Testing a trial state with one node for a quadratic-plus-quartic potential in two dimensions

(a) A particle in two dimensions has H = −∇² + V with V = 2r⁴ − r² (ħ²/2m = 1). E₀ < E₁ < … are its levels with angular momentum ℓ = 1. Writing ψ = re^(iθ)f(r) makes f a radial function in 4 dimensions, with ∇²f = f″ + 3f′/r and weight r³. The state f = (r² − 4/5)φ with φ = e^(−r²) has as many nodes as the eigenfunction of E₁, and mean energy C. Prove or refute the claim E₁ ≤ C.
(b) As in (a), with V = 2r⁴ − 2r² and f = (r² − 1)φ.
(c) As in (a), with V = 2r⁴ − 4r², f = (r² − 6/5)φ and φ = r e^(−r²).

Bounds are rounded outwards (lower ones down, upper ones up), and C is rounded towards E₁. Gaps and percentages come from the rounded numbers as printed.

(a) The variational principle covers the trial state only if it is orthogonal to the exact lowest state. Here f′/φ = 18r/5 − 2r³. Averaging over the normalized φ², ⟨rⁿ⁺²⟩/⟨rⁿ⟩ = (n + 4)/4, so ⟨r²⟩ = 1, ⟨r⁴⟩ = 3/2, ⟨r⁶⟩ = 3 and ⟨r⁸⟩ = 15/2. Then
  norm = ⟨r⁴ − 8r²/5 + 16/25⟩ = 3/2 − 8/5 + 16/25 = 27/50
  kinetic = ⟨4r⁶ − 72r⁴/5 + 324r²/25⟩ = 12 − 108/5 + 324/25 = 84/25
  potential = ⟨2r⁸ − 21r⁶/5 + 72r⁴/25 − 16r²/25⟩ = 15 − 63/5 + 108/25 − 16/25 = 152/25
so C = (84/25 + 152/25)/(27/50) = 472/27 > 17.48.

The harmonic potential V₀ = 25r²/4 has levels eₙ = (5/2)(4n + 4). Since
  V − V₀ + 33/5 = 2r⁴ − 29r²/4 + 33/5 = 2(r² − 29/16)² + 19/640 ≥ 0
min–max gives E₁ ≥ 20 − 33/5 = 67/5.

A second Ritz value is always an upper bound. Take φ = √r·e^(−3r²/2) and the orthogonal χ = (r² − 5/6)φ. Matrix elements are taken as (g, Hh) = ∫(g′h′ + Vgh). Averaging over the normalized φ², ⟨rⁿ⁺²⟩/⟨rⁿ⟩ = (n + 5)/6, so ⟨1/r²⟩ = 2, ⟨r²⟩ = 5/6, ⟨r⁴⟩ = 35/36, ⟨r⁶⟩ = 35/24 and ⟨r⁸⟩ = 385/144. Then
  (φ, Hφ) = ⟨2r⁴ + 8r² − 3 + 1/(4r²)⟩ = 35/18 + 20/3 − 3 + 1/2 = 55/9
  (φ, Hχ) = ⟨2r⁶ + 19r⁴/3 − 47r²/3 + 15/4 − 5/(24r²)⟩ = 35/12 + 665/108 − 235/18 + 15/4 − 5/12 = −35/54
  (χ, Hχ) = ⟨2r⁸ + 14r⁶/3 − 485r⁴/18 + 965r²/36 − 25/6 + 25/(144r²)⟩ = 385/72 + 245/36 − 16975/648 + 4825/216 − 25/6 + 25/72 = 725/162
  ‖χ‖² = ⟨r⁴ − 5r²/3 + 25/36⟩ = 35/36 − 25/18 + 25/36 = 5/18
The Ritz values solve (E − 55/9)(E − 145/9) = 245/162, so E₀ ≤ 100/9 − √(5² + 245/162) = 100/9 − √8590/18 < 5.97 and E₁ ≤ 100/9 + √(5² + 245/162) = 100/9 + √8590/18 < 16.27. That is less than C, so the claim is true here.

So 13.40 ≤ E₁ ≤ 16.27, a gap of 28% of the spacing E₁ − E₀ (10.1). Numerically (uncertified) E₁ ≈ 16.010. On the same scale the lower bound misses it by 26%, and the upper by 2.6%.

(b) Here f′/φ = 4r − 2r³. Averaging over the normalized φ², ⟨rⁿ⁺²⟩/⟨rⁿ⟩ = (n + 4)/4, so ⟨r²⟩ = 1, ⟨r⁴⟩ = 3/2, ⟨r⁶⟩ = 3 and ⟨r⁸⟩ = 15/2. Then
  norm = ⟨r⁴ − 2r² + 1⟩ = 3/2 − 2 + 1 = 1/2
  kinetic = ⟨4r⁶ − 16r⁴ + 16r²⟩ = 12 − 24 + 16 = 4
  potential = ⟨2r⁸ − 6r⁶ + 6r⁴ − 2r²⟩ = 15 − 18 + 9 − 2 = 4
so C = (4 + 4)/(1/2) = 16.

The harmonic potential V₀ = 4r² has levels eₙ = 2(4n + 4). Since
  V − V₀ + 9/2 = 2r⁴ − 6r² + 9/2 = 2(r² − 3/2)² ≥ 0
min–max gives E₁ ≥ 16 − 9/2 = 23/2.

Take φ = r^(1/4) e^(−5r²/4) and the orthogonal χ = (r² − 9/10)φ. Averaging over the normalized φ², ⟨rⁿ⁺²⟩/⟨rⁿ⟩ = (2n + 9)/10, so ⟨1/r²⟩ = 2, ⟨r²⟩ = 9/10, ⟨r⁴⟩ = 117/100, ⟨r⁶⟩ = 1989/1000 and ⟨r⁸⟩ = 41769/10000. Then
  (φ, Hφ) = ⟨2r⁴ + 17r²/4 − 5/4 + 1/(16r²)⟩ = 117/50 + 153/40 − 5/4 + 1/8 = 126/25
  (φ, Hχ) = ⟨2r⁶ + 49r⁴/20 − 403r²/40 + 27/16 − 9/(160r²)⟩ = 1989/500 + 5733/2000 − 3627/400 + 27/16 − 9/80 = −81/125
  (χ, Hχ) = ⟨2r⁸ + 13r⁶/20 − 432r⁴/25 + 3951r²/200 − 81/40 + 81/(1600r²)⟩ = 41769/5000 + 25857/20000 − 12636/625 + 35559/2000 − 81/40 + 81/800 = 3303/625
  ‖χ‖² = ⟨r⁴ − 9r²/5 + 81/100⟩ = 117/100 − 81/50 + 81/100 = 9/25
The Ritz values solve (E − 126/25)(E − 367/25) = 729/625, so E₀ ≤ 493/50 − √((241/50)² + 729/625) < 4.93 and E₁ ≤ 493/50 + √((241/50)² + 729/625) < 14.80. That is less than C, so the claim is true here.

So 11.50 ≤ E₁ ≤ 14.80, a gap of 34% of the spacing E₁ − E₀ (9.70). Numerically (uncertified) E₁ ≈ 14.567. On the same scale the lower bound misses it by 32%, and the upper by 2.4%.

(c) Here f′/φ = −2r³ + 27r/5 − 6/(5r). Averaging over the normalized φ², ⟨rⁿ⁺²⟩/⟨rⁿ⟩ = (n + 6)/4, so ⟨1/r²⟩ = 1, ⟨r²⟩ = 3/2, ⟨r⁴⟩ = 3, ⟨r⁶⟩ = 15/2 and ⟨r⁸⟩ = 45/2. Then
  norm = ⟨r⁴ − 12r²/5 + 36/25⟩ = 3 − 18/5 + 36/25 = 21/25
  kinetic = ⟨4r⁶ − 108r⁴/5 + 849r²/25 − 324/25 + 36/(25r²)⟩ = 30 − 324/5 + 2547/50 − 324/25 + 36/25 = 231/50
  potential = ⟨2r⁸ − 44r⁶/5 + 312r⁴/25 − 144r²/25⟩ = 45 − 66 + 936/25 − 216/25 = 39/5
so C = (231/50 + 39/5)/(21/25) = 207/14 > 14.78.

The harmonic potential V₀ = 4r² has levels eₙ = 2(4n + 4). Since
  V − V₀ + 8 = 2r⁴ − 8r² + 8 = 2(r² − 2)² ≥ 0
min–max gives E₁ ≥ 16 − 8 = 8.

Take φ = √r·e^(−5r²/4) and the orthogonal χ = (r² − 1)φ. Averaging over the normalized φ², ⟨rⁿ⁺²⟩/⟨rⁿ⟩ = (n + 5)/5, so ⟨1/r²⟩ = 5/3, ⟨r²⟩ = 1, ⟨r⁴⟩ = 7/5, ⟨r⁶⟩ = 63/25 and ⟨r⁸⟩ = 693/125. Then
  (φ, Hφ) = ⟨2r⁴ + 9r²/4 − 5/2 + 1/(4r²)⟩ = 14/5 + 9/4 − 5/2 + 5/12 = 89/30
  (φ, Hχ) = ⟨2r⁶ + r⁴/4 − 39r²/4 + 15/4 − 1/(4r²)⟩ = 126/25 + 7/20 − 39/4 + 15/4 − 5/12 = −77/75
  (χ, Hχ) = ⟨2r⁸ − 7r⁶/4 − 15r⁴ + 47r²/2 − 5 + 1/(4r²)⟩ = 1386/125 − 441/100 − 21 + 47/2 − 5 + 5/12 = 1723/375
  ‖χ‖² = ⟨r⁴ − 2r² + 1⟩ = 7/5 − 2 + 1 = 2/5
The Ritz values solve (E − 89/30)(E − 1723/150) = 5929/2250, so E₀ ≤ 542/75 − √((213/50)² + 5929/2250) < 2.67 and E₁ ≤ 542/75 + √((213/50)² + 5929/2250) < 11.79. That is less than C, so the claim is true here.

So 8.00 ≤ E₁ ≤ 11.79, a gap of 42% of the spacing E₁ − E₀ (8.92). Numerically (uncertified) E₁ ≈ 11.513. On the same scale the lower bound misses it by 39%, and the upper by 3.1%.